Is AgH₂⁻ linear or bent?

Let ρ be the departure of the H–Ag–H angle of AgH₂⁻ from 180°, in radians, and model the bend as motion in a whole plane with radius ρ. In cm⁻¹,

H = −11.7∇² + V, V = 7704ρ² − 1687ρ⁴ + 428ρ⁶.

V was fitted to CCSD(T)/def2-TZVPPD energies along a relaxed scan to ρ = 0.8 (rms error under 0.5 cm⁻¹), and K = 11.7 comes from the mass-weighted length of that path's inner part; the rounded numbers define H. Its levels E(n, ℓ) have n radial nodes and angular momentum ℓ. Bound γ = 1 − 4[E(0,1) − E(0,0)]/[E(1,0) − E(0,0)], which is −1 for a harmonic linear molecule and +1 for a rigidly bent one. All claims are about this model, not about experiment.

Bounds, including derived ones, are rounded outwards (lower ones down, upper ones up). Slacks come from the printed numbers.

V is lowest at 180°, with harmonic quantum 2√(11.7·7704) = 600.5. Put t = ρ². The uncertainty relation in sector ℓ is ⟨−∇²⟩⟨t⟩ ≥ (ℓ + 1)², so a line under V(t) gives a bound. V exceeds its tangent at t = b by (−1687 + 856b + 428t)(t − b)², which is nonnegative only for b ≥ 1.97. For ℓ = 0, b = 1.971 gives −0.68 + 2√(11.7·6041.9818), so E(0,0) ≥ 531. For ℓ = 1, b = 1.971 gives −0.68 + 4√(11.7·6041.9818), so E(0,1) ≥ 1062. For ℓ = 2, b = 1.971 gives −0.68 + 6√(11.7·6041.9818), so E(0,2) ≥ 1594.

From above, the radial function ρ^p exp(−kt) has ⟨tʲ⟩ = (p + 1)…(p + j)/(2k)ʲ and kinetic energy 2Kk(1 + ℓ²/p), or 2Kk at ℓ = 0. For ℓ = 0, p = 0 and k = 12.6 give kinetic energy 294.8400 and ⟨V⟩ = 305.7143 − 5.3131 + 0.1605, so E(0,0) ≤ 595.402. For ℓ = 1, p = 1 and k = 12.5 give kinetic energy 585.0000 and ⟨V⟩ = 616.3200 − 16.1952 + 0.6574, so E(0,1) ≤ 1185.783. For ℓ = 2, p = 2 and k = 12.4 give kinetic energy 870.4800 and ⟨V⟩ = 931.9355 − 32.9149 + 1.6836, so E(0,2) ≤ 1771.185.

Barta's bound, the least local energy Hψ/ψ of a nodeless radial function, can follow the shape of V. The function exp(−3.6017t)(1 + 0.152t)^(−60) has local energy

(595.376 + 181.053t + 7.0237t² + 79.1188t³ + 91.1356t⁴ + 9.88851t⁵)/(1 + 0.152t)²,

which dips to 595.3756 at t = 0 and 595.3722 at t = 0.048. The table gives its minimum, checked by Sturm's theorem, and each bound's slack, which is its distance to the opposite bound in the last row of the final table, relative to the zero-point energy 595.4.

ℓ | Barta's function | bound | slack | slack of the tangent | slack from above
0 | exp(−3.6017t)(1 + 0.152t)^(−60) | 595.372 | 0.0032% | 11% | 0.0018%
1 | ρ exp(−6.769t)(1 + 0.236t)^(−25) | 1185.707 | 0.0076% | 21% | 0.0051%
2 | ρ² exp(−5.62995t)(1 + 0.194t)^(−36) | 1770.99 | 0.023% | 30% | 0.0098%

E(1,0) has a node, so Barta's bound does not reach it. Write V = −3640.936 + 7611.44ρ² + (538.6 + 428ρ²)(ρ² − 2.6)², and replace the square of R = ρ² − 2.6 by RPR ≤ R², where P projects on N states of the oscillator in front (and likewise for ρR, with ρ times those states), as Bazley and Fox do. That lowers every level and leaves a finite matrix. With Ritz values from above, in N + 2 states:

N | E(0,0) | E(0,1) | E(0,2) | E(1,0) | γ | time
1 | [−1751, 596] | [−1160, 1186] | [−569, 1772] | [−657, 1767] | no bound | 10 ms
2 | [−475, 596] | [111, 1186] | [697, 1772] | [537, 1767] | no bound | 10 ms
3 | [595.39076, 595.39121] | [1185.7513, 1185.7525] | [1771.1253, 1771.1269] | [785, 1767] | [−12, −1] | 10 ms
4 | [595.39120, 595.39121] | [1185.7524, 1185.7525] | [1771.1268, 1771.1269] | [1766.2015, 1766.2032] | [−1.01694, −1.01692] | 10 ms
5 | [595.39120, 595.39121] | [1185.7524, 1185.7525] | [1771.1268, 1771.1269] | [1766.2031, 1766.2032] | [−1.01693, −1.01692] | 20 ms

So in this model AgH₂⁻ is close to the linear limit. E(1,0) − E(0,2), which is zero for an oscillator, lies in [−4.9238, −4.9236].

Gaps and ratios use the printed bounds unless stated. Intermediate decimals and uncertified values are each rounded from full precision. The verdict uses the row N = 5.